Gap of an XYZ ferromagnet at its factorizing field on the tetragonal lattice

Spins ½ sit on the tetragonal lattice (each site has 4 in-plane bonds and 2 interlayer bonds). H sums a term h over the bonds: P + (2/3)Q on in-plane bonds and (1/2)P + (1/2)Q on interlayer bonds, where P projects on 2|↑↑⟩ − 3|↓↓⟩ and Q on the singlet. Bound the least nonzero level Δ in the limit of large tori.

All bounds are rounded outwards (lower ones down, upper ones up). The percentage width comes from the printed bounds.

In Pauli matrices, h = 5/12 − (31/78)XX′ + (5/78)YY′ + (1/12)ZZ′ − (5/52)(Z + Z′) on in-plane bonds and h = 1/4 − (25/104)XX′ − (1/104)YY′ − (5/104)(Z + Z′) on interlayer bonds. The two uniform products of |↑⟩ ± (√6/3)|↓⟩ have zero energy, and overlap by 1/5 per site.

Upper bounds. Call one ground state's spin 0 and the orthogonal spin 1. Then h on in-plane bonds gives 01 the energy 31/39 and 11 the energy 1/13, with amplitude 5/39 for 01 ↔ 10 and −√6/13 for 01 ↔ 11; h on interlayer bonds gives 01 the energy 25/52 and 11 the energy 1/26, with amplitude −1/52 for 01 ↔ 10 and −√6/26 for 01 ↔ 11. Waves of a few flips become orthogonal to both ground states on large tori. One flip spread evenly over all sites costs 4 × 12/13 + 2 × 6/13 = 60/13. The normalized uniform waves of one flip, two on in-plane bonds and two on interlayer bonds have the matrix [[60/13,−4√3/13,−√6/13], [−4√3/13,88/13,0], [−√6/13,0,287/39]], whose lowest level gives Δ ≤ 4.48. The best one-flip Bloch wave found gives Δ ≤ 3.590. Bloch waves of all configurations within 1, 2 moves of one flip (4, 28 per cell, 0.05 s) give 3.5804, 3.5803, and 99.7% of the best one's weight is on single flips. Allowing up to 4 moves gains nothing in the first 5 digits.

Lower bounds come from H² ≥ γH. In H², products of disjoint bonds are ≥ 0, and adjacent ones obey {h,h′} ≥ −c(h + h′), with c set by the worse parity sector of three spins:
in-plane then in-plane, on ↓↑↑, ↑↓↑, ↑↑↓, ↓↓↓: h + h′ = [[25,−13,0,−18], [−13,26,−13,0], [0,−13,25,−18], [−18,0,−18,54]]/39, {h,h′} = [[312,−325,493,−720], [−325,338,−325,468], [493,−325,312,−720], [−720,468,−720,1458]]/1521, c = 181/975
in-plane then interlayer, on ↑↑↑, ↓↓↑, ↓↑↓, ↑↓↓: h + h′ = [[72,−72,0,−36], [−72,147,−39,0], [0,−39,91,−52], [−36,0,−52,106]]/156, {h,h′} = [[192,−378,390,−300], [−378,702,−520,385], [390,−520,338,−403], [−300,385,−403,468]]/2028, c = 0.1304 ≤ 0.131
interlayer then interlayer, on ↑↑↑, ↓↓↑, ↓↑↓, ↑↓↓: h + h′ = [[16,−12,0,−12], [−12,31,−13,0], [0,−13,26,−13], [−12,0,−13,31]]/52, {h,h′} = [[128,−252,312,−252], [−252,468,−403,313], [312,−403,338,−403], [−252,313,−403,468]]/2704, c = 5/52
Also (2/3)h ≤ h² ≤ h on in-plane bonds and h² = (1/2)h on interlayer bonds. So the weakest bonds, the in-plane ones, are left with γ = 2/3 − 6 × 181/975 − 4 × 0.131 ≈ −0.97, which proves nothing.

Knabe's argument squares the star of bonds at each site, which counts each adjacent pair once and each h² twice. The star of 6 has gap ≥ 0.477. Then the weakest bonds, the in-plane ones, are left with γ = 0.477 + 0.477 − 1 ≈ −0.046, which proves nothing.
The squares of bonds have gap ≥ 0.867 (a root of 2028x⁴ − 13858x³ + 33500x² − 34027x + 12207) or ≥ 1.28 (a root of 507x³ − 3549x² + 7624x − 5008). Square each instead, correct the count of h², and pay c for the adjacent pairs left over. Then the weakest bonds, the in-plane ones, are left with γ = 2 × 0.867 + 2 × 1.28 − 3 − 2 × 181/975, and Δ ≥ 0.922.

A semidefinite program instead splits H² − γH, sharing out its nearby products and each P and Q among clusters so that every cluster's operator is ≥ 0:
clusters added | shapes so far | unknown weights | Δ ≥ | seconds
three connected sites | 4 | 10 | fails (≈ −0.77) | 0.02
a site with its neighbours and all their mutual bonds | 5 | 18 | 0.452 | 0.1
loops of 4 sites | 7 | 29 | 1.93 | 0.2
all connected sets of 4 | 21 | 125 | 1.93 | 0.3
all connected sets of 5 | 80 | 839 | 2.12 | 3
two loops with a common bond, up to 7 sites | 85 | 918 | 3.5734 | 4
Without the products of disjoint bonds, the last row would give 0.453.

So 3.5734 ≤ Δ ≤ 3.5803, a width of 0.19% of the upper bound.